Quantum free energy of an ion in a soft cubic cage at T = 1

With ħ and Boltzmann's constant 1, H = (p_x² + p_y² + p_z²)/2 + V on the whole of space, and V = −x² − y² − z² + (x² + y² + z²)² + (1/4)x⁴ + (1/4)y⁴ + (1/4)z⁴. Bound F = −T ln Z, where Z = tr e^(−H/T).

Bounds are rounded outwards (lower ones down, upper ones up), and the gaps between them come from the printed numbers, unless stated otherwise.

Expanded, V = (5/4)x⁴ + 2x²y² + 2x²z² + (5/4)y⁴ + 2y²z² + (5/4)z⁴ − x² − y² − z².

Take a Gaussian state centred at 0 with covariances [2/7, 0, 0; 0, 2/7, 0; 0, 0, 2/7] in position and [4/3, 0, 0; 0, 4/3, 0; 0, 0, 4/3] in momentum. By Wick, ⟨x⁴⟩ = 12/49, ⟨x²y²⟩ = 4/49, ⟨x²z²⟩ = 4/49, ⟨y⁴⟩ = 12/49, ⟨y²z²⟩ = 4/49, ⟨z⁴⟩ = 12/49, ⟨x²⟩ = 2/7, ⟨y²⟩ = 2/7 and ⟨z²⟩ = 2/7, so ⟨H⟩ = 2 + 15/49 + 8/49 + 8/49 + 15/49 + 8/49 + 15/49 − 2/7 − 2/7 − 2/7 = 125/49. The covariances' product has eigenvalues (n + ½)² = 8/21, 8/21, 8/21, and those Bose occupations give the entropy S = Σ[(n + 1)ln(n + 1) − n ln n] ≈ 1.1253. Any state has ⟨H⟩ − TS ≥ F (Gibbs–Bogoliubov), so F ≤ 1.4258.

Oscillator states |n,m,l⟩ of frequencies 9/4, 9/4 and 9/4 have ⟨H⟩ = (10/27)n² + (32/81)nm + (32/81)nl + (10/27)m² + (32/81)ml + (10/27)l² + (937/648)n + (937/648)m + (937/648)l + 809/432, whose lowest values are 1.873, 3.689, 3.689, 3.689, 5.900, 5.900, 5.900. By Peierls's inequality their Boltzmann factors sum to at most Z, so all those with n, m, l ≤ 9 together give F ≤ 1.4104.

From below, V = (8/5)x² + (8/5)y² + (8/5)z² − 39/25 + P with P = (x² + y² + z² − 6/5)² + (1/4)(x² − 2/5)² + (1/4)(y² − 2/5)² + (1/4)(z² − 2/5)² ≥ 0. Dropping P lowers every level, and leaves a harmonic well with floor −39/25 and ω² = 16/5, 16/5, 16/5. The floor plus Σ T ln(2 sinh(ω/2T)), about −1.5600 + 0.7115 + 0.7115 + 0.7115, gives F ≥ 0.5745.

Another split, picked for its gap in a larger basis, is V = (11/2)x² + (11/2)y² + (11/2)z² − 39/4 + P with P = (x² + y² + z² − 3)² + (1/4)(x² − 1)² + (1/4)(y² − 1)² + (1/4)(z² − 1)². Now keep P, and let Π project on the harmonic well's states of few quanta. The levels of ΠHΠ bound F from above. Replacing P by the smaller PΠ(ΠPΠ)⁻¹ΠP (Bazley–Fox) bounds it from below, and changes only finitely many harmonic levels, so the rest sum exactly. Gaps are relative to the estimated mean energy above V's minimum, Δ ≈ 2.87.
quanta | states | F ≥ | F ≤ | gap/Δ | time
1 | 4 | −0.437 | 2.051 | 87% | <0.01 s
2 | 10 | 0.929 | 1.536 | 21% | <0.01 s
3 | 20 | 1.261 | 1.364 | 3.6% | 0.01 s
4 | 35 | 1.303 | 1.318 | 0.52% | 0.02 s
6 | 84 | 1.3068 | 1.3099 | 0.11% | 0.06 s
8 | 165 | 1.30740 | 1.30758 | 0.0063% | 0.2 s
11 | 364 | 1.307429 | 1.307441 | 0.00042% | 0.9 s
14 | 680 | 1.3074312 | 1.3074318 | 2.1×10⁻⁵% | 3 s
With 20 states the first levels lie in [1.75, 1.80], [3.61, 3.64], [3.61, 3.64], [3.61, 3.64], [5.39, 6.37], [5.39, 6.37], [5.39, 6.37]. With the first split, 84 states would leave an unrounded gap of 0.72% of Δ. That split's harmonic bound beats the first row's lower bound.

These are the bounds on F over a range of temperatures, with each simple method's parameters chosen anew.
T | harmonic: F ≥ | 680 states | Gaussian: F ≤ | Peierls: F ≤
2 | −1.806 | [−0.736, −0.735] | −0.484 | −0.570
1 | 0.574 | [1.307, 1.308] | 1.426 | 1.411
1/2 | 1.135 | [1.731, 1.732] | 1.803 | 1.798
1/4 | 1.206 | [1.767, 1.768] | 1.829 | 1.828